Extinction rate of a population with double branching and gap filling

Each site of an infinite chain is empty (0) or holds a particle (1). Strings of adjacent sites change as follows:
1 → 0 at rate 1
010 → 111 at rate 1
101 → 111 at rate 1.5
Bound the gap α above the empty state: the supremum of the rates at which the mean particle number decays exponentially from every finite start.

Bounds are rounded outwards (lower ones down, upper ones up). The percentage width comes from the printed bounds.

Let [w] count the occurrences of a pattern w, with * for any site, and let a prime denote the expected rate of change. Empty sites can be eliminated, as in [10] = [1] − [11]. Then
[1]′ = [1] − 4[11] + 1.5[1*1] + 0.5[111]
[11]′ = 2[1] − 6[11] + 5[1*1] − 3[111] − [1*11] − [11*1] + 2[1111]
[111]′ = [1] − 2[11] + 3.5[1*1] − 5.5[111] + 1.5[1*11] + 1.5[11*1] − 3[1111] − 2[11*11] + 2[11111]

Lower bounds. These equations need not close. It is enough to find a combination F, at least a multiple of the particle number, with F′ ≤ −γF in every finite configuration; then α ≥ γ.
- F = [1] has F′ = [1] − 4[11] + 1.5[1*1] + 0.5[111]. On the configurations 1, 11, 101, 111, 1001, 1011, 1101, 1111, −F′/F is −1.00, 1.00, −1.75, 1.00, −1.00, −0.17, −0.17, 1.00. In general −F′ + 2.5F = 3.5[11] + 1.5[001] + 2[011] ≥ 0, which does not show decay.
- F = 2[1] − [11] = [1] + [01] has F′ = −2[11] − 2[1*1] + 4[111] + [1*11] + [11*1] − 2[1111]. On the configurations 1, 11, 101, 111, 1001, 1011, 1101, 1111, −F′/F is 0, 0.67, 0.50, 0.50, 0, 0.60, 0.60, 0.40. In general −F′ = [011] + [101] + [0011] + [0101] ≥ 0, which does not show decay.
- F = 15[1] − 11[11] + 3[111] = 7[1] + 5[01] + 3[010] has F′ = −4[1] − 22[1*1] + 24[111] + 15.5[1*11] + 15.5[11*1] − 31[1111] − 6[11*11] + 6[11111]. On the configurations 1, 11, 101, 111, 1001, 1011, 1101, 1111, −F′/F is 0.27, 0.42, 1.00, 0.38, 0.27, 0.54, 0.54, 0.36. In general −F′ − 0.26F = 0.03[1] + 0.07[010] + 0.15[111] + 3[0011] + 9.5[0101] + 6.5[1010] + 6[01010] ≥ 0, so α ≥ 0.26.

Upper bounds. Ending the process once its particles span more than 3 sites only speeds the decay. The shapes 1, 11, 101, 111 then have the generator G = [[−2,0,0,1], [2,−2,0,0], [2,0,−5.5,1.5], [0,2,1,−3]]. The vector f = (37, 51, 31, 54) has −Gf = (20, 28, 15.5, 29) ≤ 0.550f, so α ≤ 0.550. Widths 2, 4, 6, 9, 12 with f optimized give 2.00, 0.438, 0.4069, 0.40215, 0.401872 (the last in 4 s).

An F with F′ ≥ −γF likewise gives α ≤ γ. Linear programs over the patterns up to each length, verified in integers, give:
length | α ≥ | α ≤ | seconds
1 | fails (≈ −2.5) | 1.00 | 0.2
2 | none | 0.704 | 0.2
3 | 0.270 | 0.532 | 0.2
4 | 0.367 | 0.453 | 0.2
5 | 0.391 | 0.420 | 0.3
6 | 0.3995 | 0.4067 | 0.7
8 | 0.401830 | 0.40232 | 12

So 0.401830 ≤ α ≤ 0.401872, a width of 0.010% of the upper bound. Of the lengths tried, 3 is the first to prove exponential extinction.